Bounds on the magnetization curve of the spin-1/2 Heisenberg antiferromagnet on the stacked deltoidal trihexagonal lattice, J = (1/2, 1/2, 1, 1, 1/2)

Spins 1/2 sit on the infinite stacked deltoidal trihexagonal lattice (identical layers directly above each other). Its 3D cell has six sites (A, B1 to B3, C1, C2), and B1(−1,1,0) is B1 shifted by (−1,1,0) cells. Each cell's 18 bonds form five symmetry classes:
class 1, J₁ = 1/2: A–B1, A–B1(−1,1,0), A–B2, A–B2(−1,0,0), A–B3, A–B3(0,1,0) (in a layer, making sheets)
class 2, J₂ = 1/2: B1–C1, B1–C2, B2–C1(0,1,0), B2–C2, B3–C1, B3–C2(−1,0,0) (in a layer, making sheets)
class 3, J₃ = 1: B1–B1(0,0,1), B2–B2(0,0,1), B3–B3(0,0,1) (between layers, making chains)
class 4, J₄ = 1: A–A(0,0,1) (between layers, making chains)
class 5, J₅ = 1/2: C1–C1(0,0,1), C2–C2(0,0,1) (between layers, making chains)
H = Σ J Sᵢ·Sⱼ − h Σ Sᶻᵢ counts each bond once, with ħ = 1. Bound the ground-state energy per site e at every h ≥ 0, and the field h* at which all spins become polarized.

Decimal bounds and ranges are rounded outwards (lower ends down, upper ends up). Gaps and the trial energy's size come from the rounded bounds.

Let c₁, c₂, c₃, c₄, c₅ be the mean of ⟨S·S⟩ over each class, and m that of ⟨Sᶻ⟩, which by site letter is m = (1/6)m(A) + (1/2)m(B) + (1/3)m(C). Then e = (1/2)c₁ + (1/2)c₂ + (1/2)c₃ + (1/6)c₄ + (1/6)c₅ − hm. A piece with total spin T has Tᶻ ≤ T, so any rising line under its levels, plotted against T, is an operator inequality in Tᶻ. Averaged over the piece's symmetry copies, it holds for these means in any state. S₁, S₂, … are a piece's spins as listed, and a sum of spins shares its letter with its quantum number.

The bond A–B1 has levels −3/4, 1/4 at T = 0, 1, so c₁ ≥ max[−3/4, m(A) + m(B) − 3/4].
The bond B1–C1 likewise gives c₂ ≥ max[−3/4, m(B) + m(C) − 3/4].
The bond B1–B1(0,0,1) likewise gives c₃ ≥ max[−3/4, 2m(B) − 3/4].
The bond A–A(0,0,1) likewise gives c₄ ≥ max[−3/4, 2m(A) − 3/4].
The bond C1–C1(0,0,1) likewise gives c₅ ≥ max[−3/4, 2m(C) − 3/4].
(a) On the six-arm star {B1, A, C1, C2, B1(0,0,1), B1(0,0,−1), A(1,−1,0)}, K = S₂+…+S₇ and T = S₁+K give S₁·K = (1/2)T(T+1) − (1/2)K(K+1) − 3/8. Its lowest level for each T is −1, −3/2, −2, 3/2 at T = 1/2, 3/2, 5/2, 7/2, and Tᶻ averages to 2m(A) + 3m(B) + 2m(C). So
  2c₁ + 2c₂ + 2c₃ ≥ max[−2, 7m(A) + (21/2)m(B) + 7m(C) − 43/4].
(b) On the square {A, B1(0,0,1), B1, A(0,0,1)} (opposite corners first), K = S₁+S₂, L = S₃+S₄ and T = K+L give K·L = (1/2)T(T+1) − (1/2)L(L+1) − (1/2)K(K+1). Its lowest level for each T is −2, −1, 1 at T = 0, 1, 2, and Tᶻ averages to 2m(A) + 2m(B). So
  2c₁ + c₃ + c₄ ≥ max[−2, 2m(A) + 2m(B) − 2, 4m(A) + 4m(B) − 3].
(c) On the two-arm star {A, A(0,0,1), A(0,0,−1)}, K = S₂+S₃ and T = S₁+K give S₁·K = (1/2)T(T+1) − (1/2)K(K+1) − 3/8. Its lowest level for each T is −1, 1/2 at T = 1/2, 3/2, and Tᶻ averages to 3m(A). So
  2c₄ ≥ max[−1, (9/2)m(A) − 7/4].

Minimizing e under these, with c₁ ≤ 1/4, c₂ ≤ 1/4, c₃ ≤ 1/4, c₄ ≤ 1/4, c₅ ≤ 1/4, |m(A)| ≤ 1/2, |m(B)| ≤ 1/2 and |m(C)| ≤ 1/2, gives a broken line:
h | optimal c₁, c₂, c₃, c₄, c₅ | optimal m(A), m(B), m(C) | e ≥
0 to 2 | −1/4, −1/2, −1/4, −1/2, −3/4 | 1/8, 1/4, 0 | −17/24 − (7/48)h
2 to 7/2 | −1/4, −1/6, −7/12, 1/12, 1/4 | 5/12, 1/12, 1/2 | −4/9 − (5/18)h
7/2 to 4 | −1/4, 1/8, 0, −1/2, 1/4 | 1/8, 3/8, 1/2 | −5/48 − (3/8)h
4 to 5 | −1/8, 1/4, 1/4, −1/2, 1/4 | 1/8, 1/2, 1/2 | 7/48 − (7/16)h
above 5 | 1/4, 1/4, 1/4, 1/4, 1/4 | 1/2, 1/2, 1/2 | 11/24 − (1/2)h
As e is concave in h, and its slope is at least −1/2, only the corners need proof, each by a positive combination of the inequalities:
  h = 0: e = (1/6)c₅ + (1/2)(c₁ + c₂ + c₃) + (1/6)c₄ ≥ −1/8 − 1/2 − 1/12 = −17/24
  h = 2: e = (1/3)(c₂ − m(B) − m(C)) + (1/6)(c₃ − 2m(B)) + (1/6)(c₅ − 2m(C)) + (1/6)(c₁ + c₂ + c₃) + (1/6)(2c₁ + c₃ + c₄ − 2m(A) − 2m(B)) ≥ −1/4 − 1/8 − 1/8 − 1/6 − 1/3 = −1
  h = 7/2: e = (1/3)(−m(C)) + (1/4)(c₁ − m(A) − m(B)) + (1/2)(c₂ − m(B) − m(C)) + (3/8)(c₃ − 2m(B)) + (1/24)(c₄ − 2m(A)) + (1/6)(c₅ − 2m(C)) + (1/8)(2c₁ + c₃ + c₄ − 2m(A) − 2m(B)) ≥ −1/6 − 3/16 − 3/8 − 9/32 − 1/32 − 1/8 − 1/4 = −17/12
  h = 4: e = (1/2)(−m(C)) + (1/2)(c₁ − m(A) − m(B)) + (1/2)(c₂ − m(B) − m(C)) + (1/2)(c₃ − 2m(B)) + (1/12)(c₄ − 2m(A)) + (1/6)(c₅ − 2m(C)) + (1/12)c₄ ≥ −1/4 − 3/8 − 3/8 − 3/8 − 1/16 − 1/8 − 1/24 = −77/48
  h = 5: e = (1/2)(−m(B)) + (5/6)(−m(C)) + (1/2)(c₁ − m(A) − m(B)) + (1/2)(c₂ − m(B) − m(C)) + (1/2)(c₃ − 2m(B)) + (1/6)(c₄ − 2m(A)) + (1/6)(c₅ − 2m(C)) ≥ −1/4 − 5/12 − 3/8 − 3/8 − 3/8 − 1/8 − 1/8 = −49/24

Trial states give upper bounds. In the cone state the spins have azimuth 0° at A, 180° at B1, 180° at B2, 180° at B3, 0° at C1, 0° at C2, advancing by 0°, 0° and 180° per cell along the axes, and one polar angle θ. So e ≤ −(11/24) sin²θ + (11/24) cos²θ − (1/2)h cos θ, which is least at cos θ = (3/11)h, up to 1.
State 1 has all spins up: c₁ = 1/4, c₂ = 1/4, c₃ = 1/4, c₄ = 1/4, c₅ = 1/4 and m = 1/2, so e ≤ 11/24 − (1/2)h.

The pieces are added one at a time below. Gaps are relative to 0.458, the size of the trial energy at h = 0. The last column is what the inequalities allow once e is at most the trial energy, before that is rounded.
h | e ≥ from bonds | with (a) | with (b) | with (c) | e ≤ | gap | m over its saturated value
0 | −1.375 | −0.750 | −0.750 | −0.709 | −0.458 (cone) | 55% | ≤ 0.55
1 | −1.375 | −0.907 | −0.875 | −0.855 | −0.526 (cone) | 72% | ≤ 0.72
2 | −1.375 | −1.105 | −1.000 | −1.000 | −0.731 (cone) | 59% | 0.02 to 0.88
3 | −1.459 | −1.365 | −1.278 | −1.278 | −1.071 (cone) | 45% | 0.24 to 0.97
4 | −1.625 | −1.625 | −1.625 | −1.605 | −1.541 (state 1) | 14% | 0.54 to 1.00

Above h = 5 the lower bound equals the polarized state's energy, so h* ≤ 5. The cone is lower than that state up to h = 11/3. Small tilts εu, with u = 6, −3, −3, −3, 1, 1 on A, B1, B2, B3, C1, C2 and reversed with each step along the third axis, do better. As Σ(uᵢ − uⱼ)² is 486, 96, 108, 144 and 8 by class, they change a cell's energy by ε²/2 times hΣSᵢuᵢ² − ΣJSᵢSⱼ(uᵢ − uⱼ)² = (65/2)h − 547/4, which is negative for h < 547/130. So 4.207 ≤ h* ≤ 5.000.